Fermions at fillings 2/7, 4/9 and 3/4 of the lowest Landau level, with V₃ = 1, V₅ = 1 and V₇ = 0.5

Spin-polarized fermions on the infinite plane are confined to the lowest Landau level, with ν particles per flux quantum. A pair with relative angular momentum m costs Vₘ, with V₃ = 1, V₅ = 1 and V₇ = 0.5, and all others zero. We bound e, the least energy per particle, in this projected model.

Bounds are rounded outwards: lower ones down, and upper ones (the trial states' energies) up. Gaps and percentages come from the printed numbers.

The guiding centres Rⱼ have a structure factor s = ⟨|Σⱼ exp(ik·Rⱼ)|²⟩/N ≥ 0, averaged over angles and without the mean density's peak. Write x = k² and [f] = ∫s f exp(−x/2) dx. A particle has on average aₘ = 2ν − 2(−1)ᵐ + [Lₘ] ≥ 0 partners of relative angular momentum m, with Laguerre's Lₘ(x). The statistics make aₘ = 0 for even m. Pairs of holes can't be negative in number either, so aₘ ≥ 8 − 4/ν for odd m. With U = L₃ + L₅ + 0.5L₇ = 5/2 − (23/2)x + (47/4)x² − (19/4)x³ + (15/16)x⁴ − (23/240)x⁵ + (7/1440)x⁶ − (1/10080)x⁷, e = ½ΣVₘaₘ = 2.5ν + 2.5 + [U]/2. Since s ≥ 0, any W ≤ U has [W] ≤ [U]. A certificate is a W whose moment the constraints bound from below. Interval arithmetic proves each inequality for all x > 0.

Those are the pair constraints. For three-fermion operators O, ⟨O†O + OO†⟩ ≥ 0 gives matrix conditions on the same unknowns. T2 is for a pair with odd m and a hole with angular momentum j about it, up to some m + j. Its diagonal is aₘ/4 + [ψ] ≥ 1, where ψ = 2(i!/(i + l)!) xˡ Lᵢ⁽ˡ⁾(x)² exp(−x/2), i = min(m, j) and l = |m − j|. T1 is for three particles, up to some total angular momentum, and starts with 3a₁ + a₃ ≥ 16 − 16/(3ν).

ν = 2/7. No short certificate was found that gains much.

ν = 4/9. Use T2 for m = 1 and j = 1, with ψ = 2(1 − x)² exp(−x/2). The optimum with pair constraints alone violates it, with a₁/4 + [ψ] = 0.846.
W = −2.565L₀ + 0.21L₁ − 0.611L₂ − 1.155L₄ − 0.735L₆ + 0.085L₇ − 0.151L₈ + 0.034L₁₀ + 0.02L₁₁ + 0.84ψ = −4.868 + 10.095x − 18.379x²/2 + 17.421x³/6 − 6.035x⁴/24 − 6.727x⁵/120 + 12.012x⁶/720 − 9.557x⁷/5040 + 4.679x⁸/40320 − 1.44x⁹/362880 + 0.254x¹⁰/3628800 − 0.02x¹¹/39916800 + 0.84ψ ≤ U

x | 0.5 | 0.8 | 2 | 4 | 5.4 | 7 | 11.9 | 15
U | −0.851 | −1.258 | 0.732 | 0.652 | −0.548 | −1.029 | −92.21 | −449
W | −1.445 | −1.259 | −2.554 | −1.523 | −0.555 | −3.901 | −92.27 | −485

So [W] = −10.156 + 9.736ν + 0.085a₇ + 0.02a₁₁ + 0.84(a₁/4 + [ψ] − 1), and e ≥ 65/18 − 2623/900 = 209/300.

ν = 3/4. Take W = U.

So [W] = −25/12 + (a₃ − 8/3) + (a₅ − 8/3) + 0.5(a₇ − 8/3), and e ≥ 4.375 − 25/24 = 10/3.

Upper bounds come from Hartree–Fock states. Uniform occupation gives 2νΣVₘ, and each density wave adds its direct energy less its exchange. Laughlin's 1/p state has aₘ = 0 for m < p, so its energy is at most the largest that the constraints then allow. Four crystals that converged poorly are left out.

State | ν = 2/7 | ν = 4/9 | ν = 3/4
uniform occupation | 1.429 | 2.223 | 3.750
stripes | 0.770 (period 7) | 1.459 (period 7.3) | 3.554 (period 6.9)
triangular crystal of 2-particle bubbles | 0.661 | – | 3.451 (of holes)
triangular crystal of 3-particle bubbles | 0.460 | 1.695 | 3.441 (of holes)
triangular crystal of 4-particle bubbles | 0.656 | 1.559 | 3.536 (of holes)
Laughlin fluid | 2.783 (1/3 with quasiholes) | – | –
domains of Laughlin's 1/3 and 2/3 | – | 3.337 | –

Optimized lower bounds follow, first from the pair constraints up to a given m, and last with one group of them left out.

Constraints | ν = 2/7 | ν = 4/9 | ν = 3/4 | Time
m ≤ 7 | 0 | 0.086 | 3.333 | 0.02 s
m ≤ 11 | 0 | 0.664 | 3.333 | 0.03 s
m ≤ 15 | 0 | 0.678 | 3.333 | 0.07 s
m ≤ 19 | 0 | 0.679 | 3.333 | 0.06 s
pairs and T1 to 15 | 0 | 1.044 | 3.333 | 0.1 s
pairs and T2 to 4 | 0 | 0.730 | 3.333 | 0.08 s
pairs and T2 to 10 | 0.039 | 1.066 | 3.333 | 0.2 s
pairs and T1 to 15 and T2 to 16 | 0.069 | 1.154 | 3.333 | 1.2 s
m ≤ 19 without aₘ ≥ 0 | −0.689 | 0.575 | 3.333 | –
m ≤ 19 without hole pairs | – | – | 3.008 | –

With gaps relative to the best trial energy:
At ν = 2/7, 0.069 ≤ e ≤ 0.460 (85%); T1 and T2 close 15% of the gap that pairs leave.
At ν = 4/9, 1.154 ≤ e ≤ 1.459 (21%); T1 and T2 close 61% of the gap that pairs leave.
At ν = 3/4, 10/3 ≤ e ≤ 3.441 (3.1%); T1 and T2 add nothing visible to the pair constraints.

The first amplitudes at the relaxations' optima are uncertified, and 0 means under 0.0005. They're left out for ν = 2/7.

m | 1 | 3 | 5 | 7
ν = 4/9: aₘ with pair constraints | 2.44 | 0.40 | 0.96 | 0
with T1 and T2 | 1.92 | 1.05 | 1.04 | 0.45
in the best trial state | 2.04 | 1.20 | 1.07 | 1.31
ν = 3/4: aₘ with pair constraints | 3.36 | 2.67 | 2.67 | 2.67
in the best trial state | 3.17 | 2.83 | 2.68 | 2.73